Cluster expansion of a lattice gas on the pyrochlore lattice: how to share the energy among clusters

The infinite pyrochlore lattice has sites (0,0,0), (1,1,0), (1,0,1), (0,1,1), repeated with periods (2,2,0), (2,0,2) and (0,2,2), with metric R² = x² + y² + z². Each site has an occupation n = 0 or 1, and H = Σ V nᵢnⱼ + Σ W nᵢnⱼnₖ − Σ μ nᵢ, counting each pair once, with couplings labelled by symmetry class. W acts on every image of the equilateral triangle (0,0,0), (1,1,0), (1,0,1) (2 per site).

class | R² | example | pairs per site
1 | 2 | (0,0,0) to (1,1,0) | 3
2 | 6 | (0,0,0) to (2,−1,1) | 6

Bound the ground-state energy per site, E₀, for (V₁, V₂, W, μ) = (12, 6, −5, 74), (8, −1, −3, 13) and (12, 5, −3, 12).

With spatial averages θ = ⟨n⟩, P = ⟨nᵢnⱼ⟩ and T = ⟨nᵢnⱼnₖ⟩, the energy per site is E = 3V₁P₁ + 6V₂P₂ + 2WT − μθ. If a cluster's energy ε averages to E over its symmetry images, then E₀ ≥ min ε. Equal shares divide each coefficient by the number of such terms in the cluster. Optimized shares, from a linear program, move weight between terms that are congruent under the lattice's symmetries. Consistent marginals also allow differences of congruent products that are not in H, which average to zero too. Every bound is checked exactly on all states. The clusters need not be nested, and a site's letter also stands for its value.

sites | cluster | terms in θ, P₁, P₂, T | states up to symmetry
7 | a (2,1,−1), b (1,2,−1), c (0,0,0), d (1,1,0), e (2,2,0), f (1,0,1), g (0,1,1) | 7, 12, 6, 8 | 26
8 | a (2,1,−1), b (0,0,0), c (1,1,0), d (2,2,0), e (2,−1,1), f (1,0,1), g (0,1,1), k (2,0,2) | 8, 12, 8, 6 | 84
12 | a (1,1,0), b (2,2,0), c (1,0,1), d (0,1,1), e (3,2,1), f (2,3,1), g (2,0,2), k (3,1,2), l (0,2,2), m (1,3,2), o (2,1,3), p (1,2,3) | 12, 18, 24, 4 | 218
13 | a (0,−2,−2), b (−2,0,−2), c (0,−1,−1), d (−1,0,−1), e (−2,−2,0), f (−1,−1,0), g (0,0,0), k (1,1,0), l (2,2,0), m (1,0,1), o (0,1,1), p (2,0,2), r (0,2,2) | 13, 18, 18, 8 | 860

The 7-site cluster can be checked by hand. The table below lists its states up to symmetry, with their sums of the terms in θ, P₁, P₂, T, and their energies.
For (12, 6, −5, 74), equal shares for (θ, P₁, P₂, T) are (−74/7, 3, 6, −5/4), which gives ε₁ ≥ −205/7. Adding −(10/7)(a + b + c + e + f + g) + (60/7)d + (5/2)(ab + ae + be + cf + cg + fg) − (5/2)(ad + bd + cd + de + df + dg) + (5/4)(abd + ade + bde + cdf + cdg + dfg) − (15/4)(abe + cfg), which averages to 0, gives ε₁′ ≥ −25.
For (8, −1, −3, 13), equal shares are (−13/7, 2, −1, −3/4), which gives ε₂ ≥ −93/14. Adding (3/28)(a + b + c + e + f + g) − (9/14)d + (3/4)(ab + ae + be + cf + cg + fg) − (3/4)(ad + bd + cd + de + df + dg), which averages to 0, gives ε₂′ ≥ −9/2.
For (12, 5, −3, 12), equal shares are (−12/7, 3, 5, −3/4), which gives ε₃ ≥ −24/7. Adding (3/14)(a + b + c + e + f + g) − (9/7)d, which averages to 0, gives ε₃′ ≥ −3.

abcdefg | sums of its terms | 28ε₁ | 2ε₁′ | 28ε₂ | 4ε₂′ | 28ε₃ | 4ε₃′
0000000 | 0, 0, 0, 0 | 0 | 0 | 0 | 0 | 0 | 0
0000001 | 1, 0, 0, 0 | −296 | −24 | −52 | −7 | −48 | −6
0000011 | 2, 1, 0, 0 | −508 | −37 | −48 | −3 | −12 | 0
0000101 | 2, 0, 1, 0 | −424 | −36 | −132 | −18 | 44 | 8
0000111 | 3, 1, 2, 0 | −468 | −37 | −156 | −18 | 220 | 34
0001000 | 1, 0, 0, 0 | −296 | −4 | −52 | −10 | −48 | −12
0001001 | 2, 1, 0, 0 | −508 | −27 | −48 | −12 | −12 | −6
0001011 | 3, 3, 0, 1 | −671 | −39 | −9 | −6 | 87 | 9
0001101 | 3, 2, 1, 0 | −552 | −38 | −72 | −18 | 164 | 20
0001111 | 4, 4, 2, 1 | −547 | −38 | −61 | −16 | 403 | 55
0010011 | 3, 3, 0, 1 | −671 | −49 | −9 | 9 | 87 | 15
0010100 | 2, 0, 0, 0 | −592 | −48 | −104 | −14 | −96 | −12
0010101 | 3, 1, 1, 0 | −636 | −49 | −128 | −14 | 80 | 14
0010111 | 4, 3, 2, 1 | −631 | −49 | −117 | −6 | 319 | 49
0011011 | 4, 6, 0, 4 | −820 | −50 | 44 | 5 | 228 | 30
0011100 | 3, 2, 0, 0 | −720 | −50 | −44 | −14 | 24 | 0
0011101 | 4, 4, 1, 1 | −715 | −50 | −33 | −12 | 263 | 35
0011111 | 5, 7, 2, 4 | −696 | −49 | −8 | −5 | 544 | 76
0100111 | 4, 2, 3, 0 | −512 | −38 | −180 | −18 | 396 | 60
0101111 | 5, 6, 3, 2 | −542 | −38 | −50 | −14 | 642 | 90
0110110 | 4, 2, 2, 0 | −680 | −50 | −152 | −14 | 256 | 40
0110111 | 5, 4, 4, 1 | −507 | −38 | −169 | −10 | 635 | 95
0111110 | 5, 6, 2, 2 | −710 | −50 | −22 | −10 | 502 | 70
0111111 | 6, 9, 4, 5 | −523 | −37 | −25 | −7 | 923 | 131
1110111 | 6, 6, 6, 2 | −334 | −26 | −186 | −6 | 1014 | 150
1111111 | 7, 12, 6, 8 | −336 | −24 | −28 | −4 | 1344 | 192

For (12, 6, −5, 74), take particles only where z ≡ 1 mod 2 (4-site cell, space group Imma). Its moments (θ, P₁, P₂, T) are (1/2, 1/6, 1/6, 0), so E₀ ≤ −25. The table gives a lowest state of each cluster under equal shares, and its lower bounds. Gaps, in brackets, are relative to the ordering energy (a uniformly random configuration’s energy minus this one’s), −81/4 + 25 = 19/4. An entry “same” repeats the bound to its left.

sites | lowest state | equal | optimized | marginals
7 | 0011011 | −205/7 (90%) | −25 | same
8 | 10011011 | −125/4 (132%) | −180/7 (15%) | −25
12 | 010101111010 | −80/3 (35%) | −25 | same
13 | 1100101010011 | −518/13 (313%) | −25 | same

So E₀ = −25. On 7 sites equal shares pick 0011011, which, averaged over the cluster's symmetries, gives ⟨d⟩ = 1 but ⟨a⟩ = 1/2, although these are congruent. On 8 sites optimized shares still allow 00110101 (1/7), 01010101 (2/7), 01011101 (2/7), 01100110 (1/7) and 11011011 (1/7), which give ⟨abg⟩ = 1/7 but ⟨abd⟩ = 3/14.

For (8, −1, −3, 13), take particles only where 2x + y ≡ 0, 3 mod 4 (8-site cell, space group P4₁22). Its moments are (1/2, 1/6, 1/3, 0), so E₀ ≤ −9/2. Gaps, in brackets, are relative to the ordering energy, −11/4 + 9/2 = 7/4. Consistent marginals gain nothing over optimized shares on these clusters.

sites | lowest state | equal | optimized
7 | 1110111 | −93/14 (122%) | −9/2
8 | 11011011 | −27/4 (129%) | −9/2
12 | 010100110101 | −35/6 (76%) | −16/3 (48%)
13 | 0110100011001 | −23/3 (181%) | −9/2

So E₀ = −9/2. On 7 sites equal shares pick 1110111, which gives ⟨ad⟩ = 0 but ⟨ab⟩ = 1.

For (12, 5, −3, 12), take particles only where x − y + z ≡ 2 mod 4 (4-site cell, space group R-3m). Its moments are (1/4, 0, 0, 0), so E₀ ≤ −3. Gaps, in brackets, are relative to the ordering energy, 39/4 + 3 = 51/4. Consistent marginals gain nothing over optimized shares on these clusters.

sites | lowest state | equal | optimized
7 | 0010100 | −24/7 (3.4%) | −3
8 | 01010001 | −9/2 (12%) | −3
12 | 000101000010 | −3 | same
13 | 1100101010011 | −84/13 (27%) | −3

So E₀ = −3.

The linear programs for the two largest clusters took 0.08 s on 12 sites and 0.3 s on 13 sites.